Bazley's bounds for Hooke's atom

Two electrons in ℝ³ have H = ½(p₁² + p₂² + r₁² + r₂²) + V in oscillator units, with V = 0.8/r at distance r. In atomic units that is ω = 25/16. E is the second level with relative angular momentum 3 (a triplet) and an unexcited centre of mass.

Bounds are rounded outwards (lower ones down, upper ones up). Gaps and other percentages come from the printed numbers.

Write the state as f(r) times the free r³ exp(−r²/4). On f, H = 6 + K + V, and means ⟨…⟩ have the weight r⁸ exp(−r²/2). Here Krᵏ = k rᵏ − k(k + 7) rᵏ⁻², so Kr² = −18 + 2r² and Kr⁴ = −44r² + 4r⁴. ⟨Krᵏ⟩ = 0 and ⟨r⟩ = μ = (128/35)√(2/π) ≈ 2.917978 give ⟨r⁻¹⟩ = (1/8)μ, ⟨r²⟩ = 9, ⟨r³⟩ = 10μ, ⟨r⁴⟩ = 99, ⟨r⁵⟩ = 120μ, ⟨r⁶⟩ = 1287, ⟨r⁷⟩ = 1680μ, ⟨r⁸⟩ = 19305 and ⟨r⁹⟩ = 26880μ.

K has eigenfunctions f₀ = 1, f₁ = 1 − (1/9)r² and f₂ = 1 − (2/9)r² + (1/99)r⁴, at 0, 2 and 4, and ⟨f₁²⟩ = ⟨1 − (2/9)r² + (1/81)r⁴⟩ = 1 − 2 + 11/9 = 2/9 and ⟨f₂²⟩ = ⟨1 − (4/9)r² + (62/891)r⁴ − (4/891)r⁶ + (1/9801)r⁸⟩ = 1 − 4 + 62/9 − 52/9 + 65/33 = 8/99. If P projects on the first n, Schwarz's inequality gives Bazley's V ≥ P(PV⁻¹P)⁻¹P. K plus this smaller operator is an n × n matrix with all other levels untouched, so its levels are lower bounds. V⁻¹ = r/0.8 needs
⟨f₀|r|f₀⟩ = ⟨r⟩ = μ
⟨f₀|r|f₁⟩ = ⟨r − (1/9)r³⟩ = μ − (10/9)μ = −(1/9)μ
⟨f₁|r|f₁⟩ = ⟨r − (2/9)r³ + (1/81)r⁵⟩ = μ − (20/9)μ + (40/27)μ = (7/27)μ
⟨f₀|r|f₂⟩ = ⟨r − (2/9)r³ + (1/99)r⁵⟩ = μ − (20/9)μ + (40/33)μ = −(1/99)μ
⟨f₁|r|f₂⟩ = ⟨r − (1/3)r³ + (31/891)r⁵ − (1/891)r⁷⟩ = μ − (10/3)μ + (1240/297)μ − (560/297)μ = −(13/297)μ
⟨f₂|r|f₂⟩ = ⟨r − (4/9)r³ + (62/891)r⁵ − (4/891)r⁷ + (1/9801)r⁹⟩ = μ − (40/9)μ + (2480/297)μ − (2240/297)μ + (8960/3267)μ = (347/3267)μ.
Normalized, V⁻¹ ≈ [[3.647, −0.8597, −0.1296], [−0.8597, 4.255, −1.191], [−0.1296, −1.191, 4.794]], which is inverted before rounding.
For n = 2, inverting and adding K gives [[0.2879, 0.0582], [0.0582, 2.2467]], with second eigenvalue 1.2673 + √(0.9794² + 0.0582²) ≈ 2.248 < 4, so E − 6 ≥ 2.248.
For n = 3, inverting and adding K gives [[0.2904, 0.0654, 0.0241], [0.0654, 2.2673, 0.0682], [0.0241, 0.0682, 4.2262]], with second eigenvalue 2.267 < 6, so E − 6 ≥ 2.267.

From above, ⟨1/r − (1/9)r⟩ = (1/8)μ − (1/9)μ = (1/72)μ and ⟨1/r − (2/9)r + (1/81)r³⟩ = (1/8)μ − (2/9)μ + (10/81)μ = (17/648)μ give the Ritz matrix [[0.292, 0.069], [0.069, 2.276]], with second eigenvalue 1.284 + √(0.992² + 0.069²) ≈ 2.278. Here are the bounds on E − 6, with gaps relative to V's shift of this level, about 0.274.
n | lower | upper | gap
2 | 2.248 | 2.278 | 11%
3 | 2.2670 | 2.2743 | 2.7%
4 | 2.2710 | 2.2738 | 1.0%
8 | 2.27339 | 2.27365 | 0.095%
16 | 2.273616 | 2.273636 | 0.0073%
32 | 2.2736336 | 2.2736351 | 0.00055%
The last step divides the gap by 0.0073/0.00055 ≈ 13 ≈ 2^3.7, and 93% of the rest is the lower bound's, measured from the middle of the final enclosure. Even functions miss the cusp f′(0)/f(0) = 1/10. Inner projections and Rayleigh–Ritz on 6 powers of r, odd ones included (20 ms), give 2.2736349930 ≤ E − 6 ≤ 2.2736349994. Altogether 8.2736349930 ≤ E ≤ 8.2736349994.